The mean repulsion in the lowest S level of three bosons on a centre of charge 10, from bounds on energies

Three identical spinless bosons of unit mass and charge −1 move around a fixed charge Z = 10. In the continuum and in atomic units, H = Σᵢ(pᵢ²/2 − 10/rᵢ) + Σᵢ<ⱼ 1/rᵢⱼ. The sector S has L = 0 and even parity, with multiplets at E₁ ≤ E₂ ≤ …. Enclose the mean of A = Σᵢ<ⱼ 1/rᵢⱼ in the exact state at E₁.

Bounds are rounded outwards (lower ones down, upper ones up), with the last percentage rounded down. Widths and that percentage come from the printed numbers.

Let E(s) be the lowest S level of H + sA. Using the exact state as a trial function for it gives E(s) ≤ E₁ + s⟨A⟩. So an upper bound on E₁ and a lower bound on E(s) confine ⟨A⟩, from below if s > 0 and from above if s < 0. With 300 Gaussians exp(−Σ aᵢⱼ rᵢ·rⱼ), projected on S, E₁ ≤ −132.0532400. That state has ⟨A⟩ = 17.146, which isn't a bound. A separate calculation gives E₁ ≥ −132.054 and E₂ ≥ −102.209.

The free step is s = −1, where the sector begins with 1s³ at −150. It gives ⟨A⟩ ≤ 17.947. For comparison, unscreened orbitals (1s³) have, in Slater integrals, 3F⁰(1s,1s) = (15/8)Z ≈ 1.8750Z = 18.750.

Smaller steps need Temple's inequality, and so a lower bound ρ on the second level of H + sA. For s > 0, A ≥ 0 lets ρ stay at −102.209. For s < 0, H + sA = (1 − |s|)H + |s|(H − A), so ρ = −102.209(1 − |s|) − 150|s| will do. We reoptimize the Gaussians for each s, and use the form of the inequality that weights the residual by inverse kinetic energy, in ball arithmetic. The sixth column is the width of E(s)'s enclosure divided by the size of s.
s | ρ | E(s) ≤ | E(s) ≥ | ⟨A⟩ | width per step | seconds
−0.3 | −116.547 | −137.2689760 | −137.2690244 | ≤ 17.386 | 1.6×10⁻⁴ | 13
−0.1 | −106.989 | −133.7758357 | −133.7758737 | ≤ 17.2264 | 3.8×10⁻⁴ | 12
−0.03 | −103.643 | −132.5683418 | −132.5683781 | ≤ 17.1713 | 0.0012 | 13
−0.01 | −102.687 | −132.2247809 | −132.2248171 | ≤ 17.1578 | 0.0036 | 12
0.01 | −102.209 | −131.8818587 | −131.8818944 | ≥ 17.1345 | 0.0036 | 14
0.03 | −102.209 | −131.5395750 | −131.5396120 | ≥ 17.1209 | 0.0012 | 14
0.1 | −102.209 | −130.3466096 | −130.3466461 | ≥ 17.0659 | 3.7×10⁻⁴ | 12
0.3 | −102.209 | −126.9811940 | −126.9812390 | ≥ 16.906 | 1.5×10⁻⁴ | 12

The best steps are 0.01 and −0.01, so 17.1345 ≤ ⟨A⟩ ≤ 17.1578, a width of 0.14% of 17.146. At s = 0 the same inequality gives E₁ ≥ −132.0532757, a width of only 3.6×10⁻⁵. The upper bounds at s = 0 and ±0.3 bend as −0.80s², so a step costs about 0.80|s| + 3.6×10⁻⁵/|s|. That is least at |s| = 0.0067, where the two sides add up to 0.021, against the actual 0.023.

With −132.0532757 ≤ E₁ ≤ −132.0532400, the virial theorem 2E₁ = ⟨A⟩ − 10⟨Σ1/rᵢ⟩ puts ⟨Σ1/rᵢ⟩ in [28.1240, 28.1265], against 30.00 without repulsion. By Jensen's inequality the mean distance between two bosons is at least 3/17.1578 ≥ 0.174, and the trial state's is 0.239. The unscreened 18.750 is at least 9.2% too high.